How low can the lattice energy of rigid-ion Na₂MoO₄ be, over all crystal structures?

Ions are modelled as classical hard spheres with central point charges: Na⁺ of radius 1 Å, Mo⁶⁺ of radius 0.45 Å and O²⁻ of radius 1.4 Å. Two ions that don't overlap have the energy Z_i Z_j/r, with r in Å, so the unit is e²/(4πε₀ Å), about 14.4 eV. The radii only define a model, which needn't reproduce a real compound. Bound E₀, the infimum of the Ewald energy per formula unit over all periodic arrangements with the composition Na₂MoO₄, at any density and with any cell.

Bounds are rounded outwards (lower ones down, upper ones up), and the separate crystals' energies up. Gaps come from the printed bounds, as does the final percentage saved, which is rounded up.

Onsager spreads each charge over its ion's surface. By Newton's theorem no pair energy changes, and the total with the self-energies Z²/(2R) is a nonnegative field energy. So E₀ ≥ −(2/1 + 36/0.45 + 16/1.4)/2 ≈ −(2 + 80 + 11.4286)/2 ≥ −46.8. Shells of like sign may overlap, since that only lowers their repulsion. So the cations' shells can grow by δ if the anions' shrink by δ. The best δ solves 2/(1 + δ)² + 36/(0.45 + δ)² = 16/(1.4 − δ)², and δ = 0.67 gives E₀ ≥ −(2/1.67 + 36/1.12 + 16/0.73)/2 ≈ −(1.1976 + 32.1429 + 21.9178)/2 ≥ −27.63.

The contact distances are Na–Na 2, Na–Mo 1.45, Na–O 2.4, Mo–Mo 0.9, Mo–O 1.85, O–O 2.8, and the radius ratios are 0.71 and 0.32. Each structure type (or its antitype) below has its free parameters tuned within a range and is shrunk until ions touch. Only the nearest shells are listed.
type | O around Na | O around Mo | touching, to 0.5% | volume (Å³) | E, at most
K₂NiF₄ (c/a = 3.35) | 1 at 2.40, 4 at 2.82 | 6 at 1.98, 16 at 4.43 | Na–O, O–O | 104 | −20.06
spinel | 6 at 2.42, 6 at 3.97 | 4 at 1.85, 12 at 3.83 | Mo–O | 100 | −19.62
The first is I4/mmm with a = 3.962 and c/a = 3.352, Na at (0, 0, 0.33), Mo at (0, 0, 0), O at (0, 1/2, 0) and (0, 0, 0.149). Separate crystals, Na₂O (fluorite type, −2.099) + MoO₃ (ReO₃ type, −18.089), give −20.18, which is lower.
The K₂NiF₄ type lies 7.57 above the better smearing bound. No shells overlap in it, so all of that is field energy.

More generally, replace each pair energy by a smooth h_ij(r) that is no larger beyond contact. If the matrix of Fourier transforms ĥ_ij(k) is positive semidefinite, the sum of h over all pairs and self-pairs is a sum of squares over k, so E₀ ≥ −[2h_NaNa(0) + h_MoMo(0) + 4h_OO(0)]/2. A semidefinite program takes h_ij as a Gaussian-smoothed pair energy plus a polynomial in r² times a Gaussian, and interval arithmetic verifies it. Its dual is the relaxed optimum, a set of neighbour shells (uncertified, and counted only above 0.02 neighbours) that no crystal need have. Gaps are relative to the best lattice energy found.
method | O touching Na | O touching Mo | h_NaNa(0), h_MoMo(0), h_OO(0) | lower bound | gap | seconds (per Gaussian width)
ionic radii | – | – | 1.000, 80.000, 2.857 | −46.8 | 132% | –
shifted radii | – | – | 0.599, 32.143, 5.479 | −27.63 | 37% | –
degree 3 | 0 | 8.89 | 0.533, 24.196, 5.229 | −23.09 | 14% | 0.3
degree 7 | 1.09 | 7.18 | 0.475, 23.052, 5.181 | −22.37 | 11% | 1.1
degree 15 | 1.13 | 7.11 | 0.473, 22.986, 5.177 | −22.32 | 11% | 2.0
degree 23 | 1.13 | 7.11 | 0.473, 22.986, 5.176 | −22.32 | 11% | 4.0
So −22.32 ≤ E₀ ≤ −20.18.

nearest shells | relaxed optimum | K₂NiF₄ type
Na around Na | 6 at 5.61, 3.58 at 7.03 | 4 at 3.52, 4 at 3.96
Mo around Na | 1.21 at 4.08, 0.57 at 6.41 | 4 at 3.60, 1 at 4.38
O around Na | 1.13 at 2.40, 3.7 at 4.39 | 1 at 2.40, 4 at 2.82
Mo around Mo | 8.08 at 3.55, 6.53 at 4.41 | 4 at 3.96, 4 at 5.60
O around Mo | 7.11 at 1.85, 29.4 at 3.84 | 6 at 1.98, 16 at 4.43
O around O | 12.3 at 2.80, 13.2 at 4.27 | 6 at 2.80, 2 at 3.88
Without the hard cores between like charges, the bound falls to −24.78, and the optimum has O–O pairs at 1.96.

So forming Na₂MoO₄ from the separate crystals above can save at most 11% of their lattice energy.